H₅³⁺ as an even chain of five: a lower bound from the local energy of a Jastrow function, built term by term from a shortlist

Two electrons move around these fixed nuclei, with positions (x, y, z) in bohr:
  1: charge 1 at (0, 0, −3.6)
  2: charge 1 at (0, 0, −1.8)
  3: charge 1 at (0, 0, 0)
  4: charge 1 at (0, 0, 1.8)
  5: charge 1 at (0, 0, 3.6)
E is the ground-state energy. In atomic units, without the constant repulsion between the nuclei, H = −∇²/2 + V, where ∇ acts on the coordinates of both electrons, u is the distance between them, and V is 1/u plus the sum over electrons and nuclei of −(charge)/(distance). Write Δ for ∇².
A variational calculation with many Gaussians gives −3.959, a little above E (computed). The task is to prove a lower bound without a basis set.

Terms that are alike share a coefficient, and are written as sums:
  Σ is over all the nuclei
  Σ_A is over nuclei 1 and 5
  Σ_B is over nuclei 2 and 4
  Σ_C is over nucleus 3
  Σ_L is over the pairs (2, 3) and (4, 3), 1.8 apart
Inside a sum, a is an electron's distance from the first nucleus and b from the second. So |∇a| = 1 and Δa = 2/a, and c = ∇a·∇b is the cosine of the angle between the directions to the two nuclei. Also r² = x² + y² + z². A term for one electron stands for its sum over both.
Terms for both electrons depend on u and, inside a sum, on the electrons' distances a₁ and a₂ from the nucleus, on Hylleraas's coordinates s = a₁ + a₂ and t = a₁ − a₂, and on the scalar product h of their positions measured from it. In those terms p = a₁a₂, and c is instead h/p, the cosine of the angle between the electrons. Then
  |∇s|² = 2, |∇t|² = 2, |∇u|² = 2, |∇h|² = (s² + t²)/2, ∇s·∇t = 0, ∇s·∇u = s(1 − c)/u, ∇s·∇h = sc, ∇t·∇u = t(1 + c)/u, ∇t·∇h = −tc, ∇u·∇h = −u, Δs = 2s/p, Δt = −2t/p, Δu = 4/u, Δh = 0.
They may also use v = z/√(2 + r²) and w = z/(2 + r²), with a subscript for the electron.

The local energy of φ = exp(−S) is
  W = Hφ/φ = V + ΔS/2 − |∇S|²/2.
For any state ψ, integration by parts gives ⟨ψ|H − W|ψ⟩ = ∫|∇ψ − ψ∇φ/φ|²/2 ≥ 0, so E ≥ inf W (Barta's inequality). Here S must be finite inside the region. It may have cusps, but no kink across a surface, which would add a delta function to W. W is concave in the coefficients of S, so optimizing them is a convex problem with one constraint for each configuration, and only a few constraints are active. Adding a multiple of f to S changes W at the rate Δf/2 − ∇S·∇f. It can raise the best bound by at most its coefficient times the sum of these rates, weighted by the active constraints' Lagrange multipliers. Limits are for ε → 0⁺. Where W diverges, the constraint is that its leading coefficient is not negative, and the rates are those of that coefficient. The rates use the printed coefficients. Multipliers and optimized values are only computed. The multipliers add up to 1, apart from those where W diverges, and negligible ones are left out. “Proved” means that W ≥ the bound was verified for all configurations by interval arithmetic on boxes, with 1/r as a coordinate far away, and with each pole bounded through its coefficient. In six dimensions that is costly, so only the last S is proved. To keep it affordable, the optimization holds the coefficient of each pole at a nucleus above 0.012, and that of 1/u above 0.15. The proved bound is rounded down, and the gaps and the final percentage come from the printed energies.

Start with S = α Σ_A(a) + β Σ_B(a) + γ Σ_C(a), a product of orbitals on all the nuclei. W's poles at the nuclei must not be negative, so α ≥ 1, β ≥ 1 and γ ≥ 1. But far away all the ∇a are parallel, so |∇S|² tends to at least 50, and the best bound is only −25. S needs each cusp only near its own nucleus.

The first new term comes from a scan of logarithms and reciprocals of sums over the nuclei, with constants sized from the charges and the variational calculation. Every candidate in turn is added, with all the coefficients roughly optimized, and one is picked by how much of the gap to the computed E it closes, with a penalty for its length. The other candidates shown are sampled afterwards, favouring those that gain, but leaving out any that beat it or nearly tie. The numbers shown come from optimizing every table again, more thoroughly, after the whole search.

Round 1. About 80 candidates are tried for a term δf, including these:
  f = ln(Σ(1/(5 + a))), for which, with m for the sum, ∇m = Σ((−1/(5 + a)²)∇a), Δm = Σ(2/(5 + a)³ − 2/(a(5 + a)²)) and Δf = Δm/m − |∇m|²/m².
  f = ln(Σ(1/(5 + a)²)), for which, with m for the sum, ∇m = Σ((−2/(5 + a)³)∇a), Δm = Σ(6/(5 + a)⁴ − 4/(a(5 + a)³)) and Δf = Δm/m − |∇m|²/m².
  f = ln(Σ_A(exp(−2a)) + 1.5 Σ_B(exp(−2a)) + Σ_C(exp(−2a))).
  f = ln(Σ(exp(−2a))), for which, with m for the sum, ∇m = Σ((−2 exp(−2a))∇a), Δm = Σ((4 − 4/a) exp(−2a)) and Δf = Δm/m − |∇m|²/m².
  f = ln(Σ(exp(−a))), for which, with m for the sum, ∇m = Σ((−exp(−a))∇a), Δm = Σ((1 − 2/a) exp(−a)) and Δf = Δm/m − |∇m|²/m².
With all the coefficients optimized again:
  f | best δ | bound
  ln(Σ(1/(5 + a))) | −25 | −4.49
  ln(Σ(1/(5 + a)²)) | −8.4 | −4.48
  ln(Σ_A(exp(−2a)) + 1.5 Σ_B(exp(−2a)) + Σ_C(exp(−2a))) | −0.45 | −4.76
  ln(Σ(exp(−2a))) | −0.46 | −4.76
  ln(Σ(exp(−a))) | −1.4 | −4.24
Keep ln(Σ(exp(−a))), so that S = α Σ_A(a) + β Σ_B(a) + γ Σ_C(a) + δ ln(Σ(exp(−a))).
The optimum has δ ≈ −1.36, γ ≈ 0.0293, β ≈ 0.0506 and α ≈ 0.144, and before rounding gives inf W ≈ −4.242 (computed), which leaves a gap of 0.28 to the computed E.
At the optimum, the active constraints are:
  (1) electron 1 at (−0.7, 0, 1.87), 0.70 from nucleus 4; electron 2 at (0.7, 0, −1.87), 0.70 from nucleus 2; u ≈ 4.0: multiplier 0.91
  (2) electron 1 at (0.32, 0, −0.15), 0.35 from nucleus 3; electron 2 at (−0.09, 0.01, 5.39), 1.8 from nucleus 5; u ≈ 5.6: multiplier 0.09
  (3) electron 1 at (ε, 0, 0), on nucleus 3; electron 2 at (−5.8, 0, 7.5), 7.0 from nucleus 5; u ≈ 9.5: εW → γ − 0.722δ − 1 (to three digits), multiplier 0.12

Later terms often gain nothing until others are there, so a larger search, which is not shown, first makes a shortlist. From about 270 simple terms, sized in the same way, it adds many to S, picking each to reduce the mean square of W's shortfall below a goal near the computed E. It then drops the least useful of them until 10 are left, and repeats the adding and dropping twice more.
The later rounds go back to the S of round 1, and only decide in what order to add these terms, and when to stop. Each optimizes roughly with every unused one, then fully with the three that look best, and keeps the best of those. Their pairs are tried too, and the best pair is kept instead if it does clearly better and none of the three gains much alone. Only then are the pairs shown, without near-ties. A few other terms are drawn at random for comparison. They are never kept, and are left out if they nearly tie with the best of the three, or beat it.

Round 2. The shortlist has 10 candidates for a term ηf, and these look best:
  f = ln(0.5 Σ_A(exp(−1.2a)) + Σ_B(exp(−1.2a)) + Σ_C(exp(−1.2a))).
  f = u/(3 + u), Δf = 4/(u(3 + u)) − 8/(3 + u)² + 4u/(3 + u)³.
  f = Σ(1/((2 + a₁²)(2 + a₂²))).
Another, for comparison:
  f = ln(Σ(1/(0.5 + a)²)), for which, with m for the sum, ∇m = Σ((−2/(0.5 + a)³)∇a), Δm = Σ(6/(0.5 + a)⁴ − 4/(a(0.5 + a)³)) and Δf = Δm/m − |∇m|²/m².
With all the coefficients optimized again:
  f | rates at (1), (2), (3) | weighted sum | best η | bound
  ln(0.5 Σ_A(exp(−1.2a)) + Σ_B(exp(−1.2a)) + Σ_C(exp(−1.2a))) | −0.044, 0.093, −0.96 | −0.15 | −0.26 | −4.222
  u/(3 + u) | −0.058, −0.084, 0 | −0.060 | −1.3 | −4.209
  Σ(1/((2 + a₁²)(2 + a₂²))) | 0.021, 0.025, 0 | 0.021 | 1.1 | −4.225
  ln(Σ(1/(0.5 + a)²)) | 1.05, −0.557, −3.56 | 0.48 | 0.012 | −4.238
Keep u/(3 + u), so that S = α Σ_A(a) + β Σ_B(a) + γ Σ_C(a) + δ ln(Σ(exp(−a))) + ηu/(3 + u).
The optimum has η ≈ −1.28, δ ≈ −1.3, γ ≈ 0.0728, β ≈ 0.0894 and α ≈ 0.136, and before rounding gives inf W ≈ −4.209 (computed), which leaves a gap of 0.25.
At the optimum, the active constraints are:
  (1) electron 1 at (0.7, 0, 1.87), 0.70 from nucleus 4; electron 2 at (0.7, 0, −1.87), 0.70 from nucleus 2; u ≈ 3.7: multiplier 0.91
  (2) electron 1 at (0.26, 0, 0.17), 0.31 from nucleus 3; electron 2 at (0.26, 0, 5.5), 1.9 from nucleus 5; u ≈ 5.3: multiplier 0.09
  (3) electron 1 at (ε, 0, 0), on nucleus 3; electron 2 at (−0.1, 0, 5.9), 2.3 from nucleus 5; u ≈ 5.9: εW → γ − 0.722δ − 1 (to three digits), multiplier 0.095
  (4) electron 1 at (0.5, 0, 0), 0.50 from nucleus 3; electron 2 at (0.5 + 0.1ε, −0.9ε, −0.5ε), 0.50 from nucleus 3; u → 0: εW → 0.644η + 0.967 (to three digits), multiplier 0.02

Round 3. The shortlist has nine candidates for a term ζf, and these look best:
  f = (v₁ − v₂)²/(2 + u).
  f = ln(0.5 Σ_A(exp(−1.2a)) + Σ_B(exp(−1.2a)) + Σ_C(exp(−1.2a))).
  f = Σ_B(u³/(2 + s)³), Δf = Σ_B(24u/(2 + s)³ − 18su(1 − c)/(2 + s)⁴ − 6su³/(p(2 + s)⁴) + 24u³/(2 + s)⁵).
Others, for comparison:
  f = Σ_A(t²u/(5 + s)³), Δf = Σ_A(4t²(2 + c)/(u(5 + s)³) + 4u/(5 + s)³ − 4t²u/(p(5 + s)³) + 6st²(c − 1)/(u(5 + s)⁴) − 6st²u/(p(5 + s)⁴) + 24t²u/(5 + s)⁵).
  f = Σ_B(h²/(1 + s)⁴), Δf = Σ_B((s² + t²)/(1 + s)⁴ − 8h²s/(p(1 + s)⁵) − 16hsc/(1 + s)⁵ + 40h²/(1 + s)⁶).
With all the coefficients optimized again:
  f | rates at (1), (2), (3), (4) | weighted sum | best ζ | bound
  (v₁ − v₂)²/(2 + u) | −0.13, 0.15, 0, 0 | −0.10 | −0.43 | −4.181
  ln(0.5 Σ_A(exp(−1.2a)) + Σ_B(exp(−1.2a)) + Σ_C(exp(−1.2a))) | −0.022, −0.24, −0.96, 0 | −0.13 | −0.44 | −4.165
  Σ_B(u³/(2 + s)³) | 0.15, −0.087, 0, 0 | 0.13 | 0.12 | −4.195
  Σ_A(t²u/(5 + s)³) | 0.015, 0.035, 0, 0 | 0.017 | 1.3 | −4.195
  Σ_B(h²/(1 + s)⁴) | 0.032, −0.0083, 0, 0 | 0.028 | 0.91 | −4.187
Keep ln(0.5 Σ_A(exp(−1.2a)) + Σ_B(exp(−1.2a)) + Σ_C(exp(−1.2a))), so that S = α Σ_A(a) + β Σ_B(a) + γ Σ_C(a) + δ ln(Σ(exp(−a))) + ηu/(3 + u) + ζ ln(0.5 Σ_A(exp(−1.2a)) + Σ_B(exp(−1.2a)) + Σ_C(exp(−1.2a))).
The optimum has ζ ≈ −0.435, η ≈ −1.28, δ ≈ −0.706, γ ≈ 0.0945, β ≈ 0.0851 and α ≈ 0.148, and before rounding gives inf W ≈ −4.165 (computed), which leaves a gap of 0.21.
At the optimum, the active constraints are:
  (1) electron 1 at (0.66, 0, 2.2), 0.77 from nucleus 4; electron 2 at (0.49, 0, −1.03), 0.91 from nucleus 2; u ≈ 3.2: multiplier 0.42
  (2) electron 1 at (0.66, 0, 2.12), 0.73 from nucleus 4; electron 2 at (0.66, 0, −2.12), 0.73 from nucleus 2; u ≈ 4.2: multiplier 0.3
  (3) electron 1 at (0.2, 0, −0.8), 0.82 from nucleus 3; electron 2 at (0, 0, 4.9), 1.3 from nucleus 5; u ≈ 5.7: multiplier 0.22
  (4) electron 1 at (0, 0, 0.26), 0.26 from nucleus 3; electron 2 at (0, 0, 1.3), 0.50 from nucleus 4; u ≈ 1.0: multiplier 0.03
  (5) electron 1 at (0.4, 0, 1.1), 0.81 from nucleus 4; electron 2 at (0.4, 0, −1.1), 0.81 from nucleus 2; u ≈ 2.2: multiplier 0.03
  (6) electron 1 at (0.5, 0, 0.2), 0.54 from nucleus 3; electron 2 at (0.5 + 0.4ε, −0.8ε, 0.2 − 0.3ε), 0.54 from nucleus 3; u → 0: εW → 0.707η + 1.06 (to three digits), multiplier 0.016

Round 4. The shortlist has eight candidates for a term κf, and these look best:
  f = Σ(t²/(1 + s + u)²), Δf = Σ(4/(1 + s + u)² − 4t²/(p(1 + s + u)²) − 8t²(2 + c)/(u(1 + s + u)³) − 4st²/(p(1 + s + u)³) + 12st²(1 − c)/(u(1 + s + u)⁴) + 24t²/(1 + s + u)⁴).
  f = w₁w₂.
  f = (v₁ − v₂)²/(2 + u).
Others, for comparison:
  f = Σ_B(u³/(5 + s)³), Δf = Σ_B(24u/(5 + s)³ − 18su(1 − c)/(5 + s)⁴ − 6su³/(p(5 + s)⁴) + 24u³/(5 + s)⁵).
  f = Σ(h/(1 + s)²), Δf = Σ(−4hs/(p(1 + s)³) − 4sc/(1 + s)³ + 12h/(1 + s)⁴).
With all the coefficients optimized again:
  f | rates at (1), (2), (3), (4), (5), (6) | weighted sum | best κ | bound
  Σ(t²/(1 + s + u)²) | −0.083, −0.044, −0.11, −0.51, −0.080, 0 | −0.090 | −0.39 | −4.149
  w₁w₂ | 0.079, 0.0081, 0.074, −0.31, 0.17, 0 | 0.048 | 0.16 | −4.161
  (v₁ − v₂)²/(2 + u) | −0.21, −0.11, −0.13, 0.25, −0.36, 0 | −0.15 | −0.34 | −4.142
  Σ_B(u³/(5 + s)³) | 0.0403, −0.0189, −0.116, 0.0653, 0.0865, 0 | −0.0097 | no gain (meaning under about 1% of what is left to gain)
  Σ(h/(1 + s)²) | −0.083, 0.032, 0.27, −1.0, −0.29, 0 | −0.0046 | no gain
Keep (v₁ − v₂)²/(2 + u), so that S = α Σ_A(a) + β Σ_B(a) + γ Σ_C(a) + δ ln(Σ(exp(−a))) + ηu/(3 + u) + ζ ln(0.5 Σ_A(exp(−1.2a)) + Σ_B(exp(−1.2a)) + Σ_C(exp(−1.2a))) + κ(v₁ − v₂)²/(2 + u).
The optimum has κ ≈ −0.341, ζ ≈ −0.52, η ≈ −0.874, δ ≈ −0.674, γ ≈ 0.149, β ≈ −0.00725 and α ≈ 0.157, and before rounding gives inf W ≈ −4.142 (computed), which leaves a gap of 0.18.
At the optimum, the active constraints are:
  (1) electron 1 at (0.6, 0, 2.2), 0.72 from nucleus 4; electron 2 at (0.7, 0, −1.2), 0.92 from nucleus 2; u ≈ 3.4: multiplier 0.33
  (2) electron 1 at (0.26, 0, 0.46), 0.53 from nucleus 3; electron 2 at (0.7, 0, 2.54), 1.0 from nucleus 4; u ≈ 2.1: multiplier 0.23
  (3) electron 1 at (0, 0, 0.6), 0.60 from nucleus 3; electron 2 at (0, 0, 5.3), 1.7 from nucleus 5; u ≈ 4.7: multiplier 0.22
  (4) electron 1 at (0.6, 0, 2.1), 0.67 from nucleus 4; electron 2 at (0.6, 0, −2.1), 0.67 from nucleus 2; u ≈ 4.2: multiplier 0.15
  (5) electron 1 at (−0.7, 0, 2.2), 0.81 from nucleus 4; electron 2 at (0.7, 0, −1.2), 0.92 from nucleus 2; u ≈ 3.7: multiplier 0.07

Round 5. The shortlist has seven candidates for a term νf, and these look best:
  f = ln(1 + r²), Δf = 6/(1 + r²) − 4r²/(1 + r²)².
  f = w₁w₂.
  f = Σ(t²/(1 + s + u)²).
Others, for comparison:
  f = Σ(h/(2 + s)³), Δf = Σ(−6hs/(p(2 + s)⁴) − 6sc/(2 + s)⁴ + 24h/(2 + s)⁵).
  f = Σ_B(u/(1 + s)²), Δf = Σ_B(4/(u(1 + s)²) − 4s(1 − c)/(u(1 + s)³) − 4su/(p(1 + s)³) + 12u/(1 + s)⁴).
  f = ln(Σ(1/(0.5 + a)⁴)), for which, with m for the sum, ∇m = Σ((−4/(0.5 + a)⁵)∇a), Δm = Σ(20/(0.5 + a)⁶ − 8/(a(0.5 + a)⁵)) and Δf = Δm/m − |∇m|²/m².
With all the coefficients optimized again:
  f | rates at (1), (2), (3), (4), (5) | weighted sum | best ν | bound
  ln(1 + r²) | −0.13, 0.97, 0.65, −0.62, −0.14 | 0.22 | 0.088 | −4.127
  w₁w₂ | 0.044, −0.18, −0.11, 0.014, 0.041 | −0.046 | −1.0 | −4.120
  Σ(t²/(1 + s + u)²) | −0.049, −0.066, −0.19, −0.075, 0.040 | −0.082 | −0.30 | −4.129
  Σ(h/(2 + s)³) | −0.011, −0.040, 0.0057, 0.0054, 0.035 | −0.0083 | −0.48 | −4.139
  Σ_B(u/(1 + s)²) | 0.0090, −0.014, −0.0063, −0.0099, −0.037 | −0.0057 | no gain
  ln(Σ(1/(0.5 + a)⁴)) | 2.6, 1.4, 2.6, 1.8, 2.8 | 2.2 | 0.0073 | −4.133
Keep w₁w₂, so that S = α Σ_A(a) + β Σ_B(a) + γ Σ_C(a) + δ ln(Σ(exp(−a))) + ηu/(3 + u) + ζ ln(0.5 Σ_A(exp(−1.2a)) + Σ_B(exp(−1.2a)) + Σ_C(exp(−1.2a))) + κ(v₁ − v₂)²/(2 + u) + νw₁w₂.
The optimum has ν ≈ −1, κ ≈ −0.729, ζ ≈ −0.495, η ≈ −1.28, δ ≈ −0.637, γ ≈ 0.146, β ≈ 0.0444 and α ≈ 0.141, and before rounding gives inf W ≈ −4.12 (computed), which leaves a gap of 0.16.
At the optimum, the active constraints are:
  (1) electron 1 at (0.56, 0, 0.22), 0.60 from nucleus 3; electron 2 at (1.36, 0, 2.56), 1.6 from nucleus 4; u ≈ 2.5: multiplier 0.48
  (2) electron 1 at (−0.5, 0, 2.3), 0.71 from nucleus 4; electron 2 at (0.3, 0, −1), 0.85 from nucleus 2; u ≈ 3.4: multiplier 0.33
  (3) electron 1 at (0.6, 0, 0.2), 0.63 from nucleus 3; electron 2 at (0.2, 0, 5), 1.4 from nucleus 5; u ≈ 4.8: multiplier 0.1
  (4) electron 1 at (−0.37, 0, 2.26), 0.59 from nucleus 4; electron 2 at (0.37, 0, −2.26), 0.59 from nucleus 2; u ≈ 4.6: multiplier 0.09
  (5) electron 1 at (ε, 0, 1.8), on nucleus 4; electron 2 at (6.2, 0, 0), 6.2 from nucleus 3; u ≈ 6.5: εW → β − 0.734δ − 1.01ζ − 1 (to three digits), multiplier 0.14
  (6) electron 1 at (0.7, 0, 0.1), 0.71 from nucleus 3; electron 2 at (0.7 + 0.7ε, −0.3ε, 0.1 + 0.6ε), 0.71 from nucleus 3; u → 0: εW → 0.688η + 1.03 (to three digits), multiplier 0.004

Round 6. The shortlist has six candidates for a term τf, and these look best:
  f = Σ(t²/(1 + s + u)²).
  f = ln(1 + r²).
  f = Σ(1/((2 + a₁²)(2 + a₂²))).
Others, for comparison:
  f = Σ_A(h/(2 + s)²), Δf = Σ_A(−4hs/(p(2 + s)³) − 4sc/(2 + s)³ + 12h/(2 + s)⁴).
  f = Σ_B(h²/(5 + s)⁴), Δf = Σ_B((s² + t²)/(5 + s)⁴ − 8h²s/(p(5 + s)⁵) − 16hsc/(5 + s)⁵ + 40h²/(5 + s)⁶).
With all the coefficients optimized again:
  f | rates at (1), (2), (3), (4), (5), (6) | weighted sum | best τ | bound
  Σ(t²/(1 + s + u)²) | −0.0054, −0.14, −0.028, −0.17, −0.098, 0 | −0.081 | −0.16 | −4.116
  ln(1 + r²) | 0.36, 0.57, 0.10, −0.75, 0, 0 | 0.30 | 0.063 | −4.106
  Σ(1/((2 + a₁²)(2 + a₂²))) | 0.040, −0.023, 0.038, 0.0063, 0, 0 | 0.016 | 0.44 | −4.114
  Σ_A(h/(2 + s)²) | −0.055, −0.0054, 0.095, 0.039, 0, 0 | −0.015 | no gain
  Σ_B(h²/(5 + s)⁴) | −0.0024, 0.000024, −0.0022, −0.00083, 0, 0 | −0.0014 | −9.2 | −4.112
Some pairs, as τf + ξg:
  f | g | best τ, ξ | bound
  ln(1 + r²) | Σ(t²/(1 + s + u)²) | 0.061, −0.0000017 | −4.105
  Σ(1/((2 + a₁²)(2 + a₂²))) | Σ(t²/(1 + s + u)²) | 0.55, −0.12 | −4.108
  ln(1 + r²) | Σ(1/((2 + a₁²)(2 + a₂²))) | 0.078, 0.45 | −4.095
Keep ln(1 + r²) and Σ(1/((2 + a₁²)(2 + a₂²))), so that S = α Σ_A(a) + β Σ_B(a) + γ Σ_C(a) + δ ln(Σ(exp(−a))) + ηu/(3 + u) + ζ ln(0.5 Σ_A(exp(−1.2a)) + Σ_B(exp(−1.2a)) + Σ_C(exp(−1.2a))) + κ(v₁ − v₂)²/(2 + u) + νw₁w₂ + τ ln(1 + r²) + ξ Σ(1/((2 + a₁²)(2 + a₂²))).
The optimum has ξ ≈ 0.447, τ ≈ 0.0777, ν ≈ −1.35, κ ≈ −1.04, ζ ≈ −0.571, η ≈ −1.22, δ ≈ −0.522, γ ≈ 0.0848, β ≈ 0.0521 and α ≈ 0.157, and before rounding gives inf W ≈ −4.095 (computed), which leaves a gap of 0.14.
At the optimum, the active constraints with the largest multipliers, apart from those where W diverges, are:
  (1) electron 1 at (−0.8, 0, 2.4), 1.0 from nucleus 4; electron 2 at (0.8, 0, −1.1), 1.1 from nucleus 2; u ≈ 3.8: multiplier 0.52
  (2) electron 1 at (0.6, 0, 0.2), 0.63 from nucleus 3; electron 2 at (1.8, 0, 2.5), 1.9 from nucleus 4; u ≈ 2.6: multiplier 0.23
  (3) electron 1 at (−0.7, 0, 2.3), 0.86 from nucleus 4; electron 2 at (0.7, 0, −2.3), 0.86 from nucleus 2; u ≈ 4.8: multiplier 0.08
  (4) electron 1 at (0.8, 0, 0.2), 0.82 from nucleus 3; electron 2 at (0.1, 0, 4.8), 1.2 from nucleus 5; u ≈ 4.7: multiplier 0.06

Round 7. The shortlist has four candidates for a term θf, and these look best:
  f = Σ_L(ln(0.3 + ab)), Δf = Σ_L(2a/(b(0.3 + ab)) + 2b/(a(0.3 + ab)) + 2c/(0.3 + ab) − a²/(0.3 + ab)² − b²/(0.3 + ab)² − 2abc/(0.3 + ab)²).
  f = Σ_B(u³/(2 + s)³).
  f = Σ(t²/(1 + s + u)²).
Another, for comparison:
  f = Σ_A(t²/(5 + s + u)²), Δf = Σ_A(4/(5 + s + u)² − 4t²/(p(5 + s + u)²) − 8t²(2 + c)/(u(5 + s + u)³) − 4st²/(p(5 + s + u)³) + 12st²(1 − c)/(u(5 + s + u)⁴) + 24t²/(5 + s + u)⁴).
With all the coefficients optimized again:
  f | best θ | bound
  Σ_L(ln(0.3 + ab)) | 0.010 | −4.093
  Σ_B(u³/(2 + s)³) | no gain
  Σ(t²/(1 + s + u)²) | no gain
  Σ_A(t²/(5 + s + u)²) | no gain
Some pairs, as θf + ωg:
  f | g | best θ, ω | bound
  Σ_L(ln(0.3 + ab)) | Σ(t²/(1 + s + u)²) | 0.0094, −0.13 | −4.088
  Σ_L(ln(0.3 + ab)) | Σ_B(u³/(2 + s)³) | 0.012, −0.060 | −4.091
  Σ(t²/(1 + s + u)²) | Σ_B(u³/(2 + s)³) | −0.052, −0.072 | −4.093
Keep Σ_L(ln(0.3 + ab)) and Σ(t²/(1 + s + u)²), so that S = α Σ_A(a) + β Σ_B(a) + γ Σ_C(a) + δ ln(Σ(exp(−a))) + ηu/(3 + u) + ζ ln(0.5 Σ_A(exp(−1.2a)) + Σ_B(exp(−1.2a)) + Σ_C(exp(−1.2a))) + κ(v₁ − v₂)²/(2 + u) + νw₁w₂ + τ ln(1 + r²) + ξ Σ(1/((2 + a₁²)(2 + a₂²))) + θ Σ_L(ln(0.3 + ab)) + ω Σ(t²/(1 + s + u)²).
The optimum has ω ≈ −0.133, θ ≈ 0.00936, ξ ≈ 0.33, τ ≈ 0.116, ν ≈ −1.35, κ ≈ −1.08, ζ ≈ −0.663, η ≈ −1.28, δ ≈ −0.327, γ ≈ 0.0522, β ≈ 0.0461 and α ≈ 0.195, and before rounding gives inf W ≈ −4.088 (computed), which leaves a gap of 0.13.
At the optimum, the active constraints with the largest multipliers are:
  (1) electron 1 at (−0.82, 0, 2.37), 1.0 from nucleus 4; electron 2 at (0.87, 0, −1.09), 1.1 from nucleus 2; u ≈ 3.9: multiplier 0.55
  (2) electron 1 at (−0.65, 0, 1.25), 0.85 from nucleus 4; electron 2 at (0.65, 0, −1.25), 0.85 from nucleus 2; u ≈ 2.8: multiplier 0.14
  (3) electron 1 at (0.8, 0, 0.2), 0.82 from nucleus 3; electron 2 at (0.1, 0, 4.5), 0.91 from nucleus 5; u ≈ 4.4: multiplier 0.1
  (4) electron 1 at (0.63, 0, 0.31), 0.70 from nucleus 3; electron 2 at (0.93, 0, 2.75), 1.3 from nuclei 4 and 5; u ≈ 2.5: multiplier 0.08

Round 8. The shortlist has two candidates for a term σf:
  f = Σ_B(u³/(2 + s)³).
  f = Σ(t²u/(1 + s)³), Δf = Σ(4t²(2 + c)/(u(1 + s)³) + 4u/(1 + s)³ − 4t²u/(p(1 + s)³) + 6st²(c − 1)/(u(1 + s)⁴) − 6st²u/(p(1 + s)⁴) + 24t²u/(1 + s)⁵).
Another, for comparison:
  f = Σ_L((a − b)²/(a + b)²), Δf = Σ_L(4(a − b)/(a(a + b)²) − 4(a − b)/(b(a + b)²) + 4(1 − c)/(a + b)² − 4(a − b)²/(a(a + b)³) − 4(a − b)²/(b(a + b)³) + 12(1 + c)(a − b)²/(a + b)⁴).
With all the coefficients optimized again:
  f | best σ | bound
  Σ_B(u³/(2 + s)³) | no gain
  Σ(t²u/(1 + s)³) | 0.11 | −4.082
  Σ_L((a − b)²/(a + b)²) | no gain
One pair, as σf + λg:
  f | g | best σ, λ | bound
  Σ(t²u/(1 + s)³) | Σ_B(u³/(2 + s)³) | 0.32, −0.34 | −4.060
Keep Σ(t²u/(1 + s)³) and Σ_B(u³/(2 + s)³), so that S = α Σ_A(a) + β Σ_B(a) + γ Σ_C(a) + δ ln(Σ(exp(−a))) + ηu/(3 + u) + ζ ln(0.5 Σ_A(exp(−1.2a)) + Σ_B(exp(−1.2a)) + Σ_C(exp(−1.2a))) + κ(v₁ − v₂)²/(2 + u) + νw₁w₂ + τ ln(1 + r²) + ξ Σ(1/((2 + a₁²)(2 + a₂²))) + θ Σ_L(ln(0.3 + ab)) + ω Σ(t²/(1 + s + u)²) + σ Σ(t²u/(1 + s)³) + λ Σ_B(u³/(2 + s)³).
The optimum has λ ≈ −0.339, σ ≈ 0.325, ω ≈ −0.422, θ ≈ 0.02, ξ ≈ 1.08, τ ≈ 0.114, ν ≈ −0.935, κ ≈ −0.928, ζ ≈ −0.698, η ≈ −1.05, δ ≈ −0.346, γ ≈ 0.0472, β ≈ 0.0433 and α ≈ 0.186, and before rounding gives inf W ≈ −4.06 (computed), which leaves a gap of 0.10.

With the coefficients rounded one at a time, optimizing the rest again, and with room left for the interval arithmetic,
  S = 0.186 Σ_A(a) + 0.04 Σ_B(a) + 0.056 Σ_C(a) − 0.34 ln(Σ(exp(−a))) − 1.06u/(3 + u) − 0.7 ln(0.5 Σ_A(exp(−1.2a)) + Σ_B(exp(−1.2a)) + Σ_C(exp(−1.2a))) − (v₁ − v₂)²/(2 + u) − w₁w₂ + 0.1 ln(1 + r²) + Σ(1/((2 + a₁²)(2 + a₂²))) + 0.02 Σ_L(ln(0.3 + ab)) − 0.4 Σ(t²/(1 + s + u)²) + 0.3 Σ(t²u/(1 + s)³) − 0.3 Σ_B(u³/(2 + s)³)
is proved to give E ≥ −4.068. Without the electrons' repulsion the energy would be −4.457 (computed), so the bound recovers about 78% of what the repulsion adds.